A correlation in the three-state Potts antiferromagnet on the cubic net of linked octahedra

The infinite cubic net of linked octahedra has sites A to F in each cell (x,y,z). The bonds are A–B, A–C, A–D, A–E, A–F(0,0,−1), B–C, B–D, B–E(0,−1,0), B–F, C–D(−1,0,0), C–E, C–F, D–E, D–F, E–F and their translates, where a bare letter means cell 0. Each site has one of the colours a, b, c, and δᵢⱼ is 1 for equal colours and 0 otherwise. The Boltzmann weight has a factor (2/3)^δᵢⱼ for each bond. Bound ⟨δᵢⱼ⟩ on sites D and E, averaged over the lattice's symmetries, in any periodic Gibbs state.

Bounds are rounded outwards (lower ones down, upper ones up), and the gaps between them come from the printed numbers.

Averaging over lattice symmetries and permuting the colours keeps a state Gibbs. In a Gibbs state any finite set of free sites has Boltzmann probabilities given its boundary (the Dobrushin–Lanford–Ruelle equations), but the boundary's distribution is unknown. So any quantity's average lies between its least and greatest conditional mean, and terms that average to zero by symmetry may be added to it first. The tables give these conditional means, with one boundary state for each distinct row of means, and in each ⟨X⟩ is the wanted average.

Let site 0 = A be free, with the boundary 1 = B, 2 = C, 3 = D, 4 = E, 5 = F(0,0,−1). Take X = (δ₀₁ + δ₀₂ + δ₀₃ + δ₀₄)/4 and Y = (δ₁₂ + δ₁₃ + δ₂₄ + δ₃₄)/4. By symmetry ⟨X⟩ = ⟨Y⟩.
boundary | odds a:b:c | X | Y | X − (2/15)(X − Y) | X − (1/8)(X − Y)
aaaaa | 32:243:243 | 16/259 | 1 | 0.187 | 0.179
aaaab | 16:54:81 | 16/151 | 1 | 0.225 | 0.218
aaaba | 16:54:81 | 51/302 | 1/2 | 0.213 | 0.210
aaabb | 8:12:27 | 9/47 | 1/2 | 0.233 | 0.230
aaabc | 4:9:9 | 21/88 | 1/2 | 0.273 | 0.271
aabba | 8:12:27 | 10/47 | 1/2 | 0.251 | 0.249
aabbc | 2:2:3 | 2/7 | 1/2 | 0.314 | 5/16
aabca | 4:9:9 | 13/44 | 1/4 | 0.289 | 0.290
aabcb | 2:2:3 | 9/28 | 1/4 | 0.312 | 5/16
abbaa | 8:12:27 | 10/47 | 0 | 26/141 | 0.186
abbac | 2:2:3 | 2/7 | 0 | 0.248 | 0.250
abbca | 2:2:3 | 9/28 | 0 | 0.279 | 0.281
abbcb | 9:4:9 | 13/44 | 0 | 0.256 | 0.259
X − (2/15)(X − Y) is least at abbaa, so ⟨X⟩ ≥ 26/141. X − (1/8)(X − Y) is greatest at aabbc and aabcb, so ⟨X⟩ ≤ 5/16.

Let sites 0 = A and 1 = B be free, with the boundary 2 = C, 3 = D, 4 = E, 5 = F(0,0,−1), 6 = E(0,−1,0), 7 = F. Take X = δ₀₁ and Y = (δ₀₂ + δ₀₃ + δ₁₂ + δ₁₃)/4. By symmetry ⟨X⟩ = ⟨Y⟩.
boundary | X | Y | X − (2/5)(X − Y) | X − (2/7)(X − Y)
aaaaaa | 0.328 | 0.101 | 0.237 | 0.263
aaaaab | 0.308 | 0.134 | 0.238 | 0.258
aaaabb | 0.281 | 0.177 | 0.239 | 0.251
aaaabc | 0.276 | 0.185 | 0.240 | 0.250
aaabab | 0.3056 | 0.1653 | 0.249 | 0.266
aaabac | 0.2803 | 0.1634 | 0.234 | 0.247
aaabbb | 0.295 | 0.208 | 0.260 | 0.270
aaabbc | 0.269 | 0.213 | 0.247 | 0.253
aaabcc | 0.252 | 10/49 | 0.233 | 0.238
aabbbb | 113/377 | 94/377 | 0.280 | 0.285
aabbbc | 94/361 | 91/361 | 0.257 | 0.258
aabbcc | 176/779 | 188/779 | 904/3895 | 0.230
aabcbc | 22/85 | 22/85 | 0.259 | 0.259
abaaaa | 0.3056 | 0.2562 | 0.286 | 0.2915
abaaab | 0.2946 | 0.2536 | 0.278 | 0.283
abaaac | 0.2694 | 0.2852 | 0.276 | 0.274
abaabb | 0.2745 | 0.2595 | 0.269 | 0.270
abaabc | 94/377 | 0.287 | 0.264 | 0.260
abaacc | 22/95 | 237/760 | 0.264 | 0.255
ababac | 94/361 | 0.282 | 0.269 | 0.267
ababcc | 14/61 | 75/244 | 0.261 | 0.252
abacac | 22/85 | 107/340 | 0.281 | 0.275
abacbc | 14/57 | 6/19 | 0.274 | 0.266
abaccc | 14/57 | 13/38 | 0.284 | 0.273
abcccc | 22/85 | 63/170 | 0.304 | 0.291
X − (2/5)(X − Y) is least at aabbcc, so ⟨X⟩ ≥ 904/3895. X − (2/7)(X − Y) is greatest at abaaaa, so ⟨X⟩ ≤ 0.2915.

Let sites 0 = A, 1 = B and 2 = C be free, with the boundary 3 = D, 4 = E, 5 = F(0,0,−1), 6 = E(0,−1,0), 7 = F, 8 = D(−1,0,0). Take X = (δ₀₁ + δ₀₂ + δ₁₂)/3, Y = (δ₀₃ + δ₀₄ + δ₁₃ + δ₁₇ + δ₂₄ + δ₂₇)/6 and V = (δ₃₄ + δ₃₇ + δ₄₇)/3. By symmetry ⟨Y⟩ = ⟨V⟩ and ⟨X⟩ = ⟨Y⟩.
boundary | X | Y | V | X + (1/38)(Y − V) + (1/159)(X − Y) | X − (1/70)(Y − V) − (9/28)(X − Y)
aaaaaa | 0.309 | 0.155 | 1 | 0.288 | 0.272
aaaaab | 0.2944 | 0.1825 | 1 | 0.274 | 0.270
aaaaba | 0.2856 | 0.2325 | 1/3 | 0.283 | 0.270
aaaabb | 0.273 | 0.231 | 1/3 | 0.271 | 0.261
aaaabc | 0.2675 | 0.2504 | 1/3 | 0.265 | 0.263
aaabab | 0.2856 | 0.2086 | 1 | 0.265 | 0.272
aaabac | 0.281 | 0.208 | 1 | 0.261 | 0.269
aaabbb | 0.2672 | 0.2291 | 1/3 | 0.265 | 0.256
aaabbc | 0.260 | 0.249 | 1/3 | 0.258 | 0.258
aaabcb | 22/85 | 0.269 | 1/3 | 0.257 | 0.263
aababa | 0.283 | 0.264 | 1/3 | 0.281 | 0.278
aababb | 153/553 | 0.262 | 1/3 | 0.275 | 0.273
aababc | 71/266 | 0.281 | 1/3 | 0.265 | 0.272
aabaca | 0.273 | 0.257 | 1/3 | 0.271 | 0.269
aabacb | 0.26115 | 0.27384 | 1/3 | 0.260 | 0.266
aabacc | 0.263 | 0.254 | 1/3 | 0.261 | 0.261
aabbab | 0.28309 | 0.23385 | 1 | 0.263 | 0.27821
aabbac | 0.27311 | 0.23187 | 1 | 0.2532 | 0.271
aabbbb | 153/553 | 0.259 | 1/3 | 0.275 | 0.272
aabbbc | 0.2643 | 99/356 | 1/3 | 0.263 | 0.270
aabbcb | 22/85 | 0.292 | 1/3 | 0.258 | 0.270
aabbcc | 92/361 | 0.271 | 1/3 | 0.2531 | 0.261
aabcbc | 22/85 | 0.298 | 1/3 | 0.258 | 0.272
aabccc | 0.258 | 0.251 | 1/3 | 0.256 | 0.257
abaaca | 0.261 | 0.280 | 0 | 0.268 | 0.263
abaacb | 0.248 | 0.254 | 0 | 0.255 | 0.246
ababca | 22/85 | 0.307 | 0 | 0.267 | 0.270
ababcb | 92/361 | 0.281 | 0 | 0.262 | 0.259
ababcc | 0.251 | 34/121 | 0 | 0.258 | 0.257
abaccb | 0.24647 | 0.25425 | 0 | 0.25311 | 0.245
abcbca | 22/85 | 1/3 | 0 | 0.267 | 0.278
X + (1/38)(Y − V) + (1/159)(X − Y) is least at aabbcc, so ⟨X⟩ ≥ 0.2531. X − (1/70)(Y − V) − (9/28)(X − Y) is greatest at aabbab, so ⟨X⟩ ≤ 0.2783.

Using every such identity gives a linear program for the boundary states' probabilities. Each row below adds one set of free sites, which replaces any that it contains. Gaps are relative to |⟨δᵢⱼ⟩ − 1/3|, the distance from random states, which is 0.0692 at the last row's midpoint.
region added | unknowns | ⟨δᵢⱼ⟩ ≥ | ⟨δᵢⱼ⟩ ≤ | gap | time
each single site | 13 | 0.184 | 0.313 | 186% | 0.02 s
A, B | 50 | 0.254 | 0.278 | 35% | 0.03 s
F(0,0,−1), A | 166 | 0.254 | 0.278 | 35% | 0.1 s
A, B, C | 147 | 0.255 | 0.278 | 33% | 0.1 s
A, B, E | 203 | 0.2594 | 0.2688 | 14% | 0.3 s
A, B, C, D | 166 | 0.2594 | 0.2688 | 14% | 0.2 s
A, B, C, D, E | 150 | 0.2594 | 0.2688 | 14% | 0.3 s
A, B, C, D, E, F | 130 | 0.2594 | 0.2688 | 14% | 0.2 s

In row 2, the range is [0.225, 0.328] from one region and its own symmetries alone, the same with identities between single sites and [0.251, 0.278] with those between pairs. The largest shifts, in total variation, that each neighbour alone can cause in a site's distribution sum to as much as 5×27/151 ≈ 0.894, so Dobrushin's criterion proves the Gibbs state unique. With the weight (2/3)^(δᵢⱼ) changed to w^(δᵢⱼ), row 2 gives [0.134, 0.244] at w = 1/3, [0.206, 0.259] at w = 1/2, [0.287, 0.297] at w = 4/5 and [0.305, 0.309] at w = 7/8.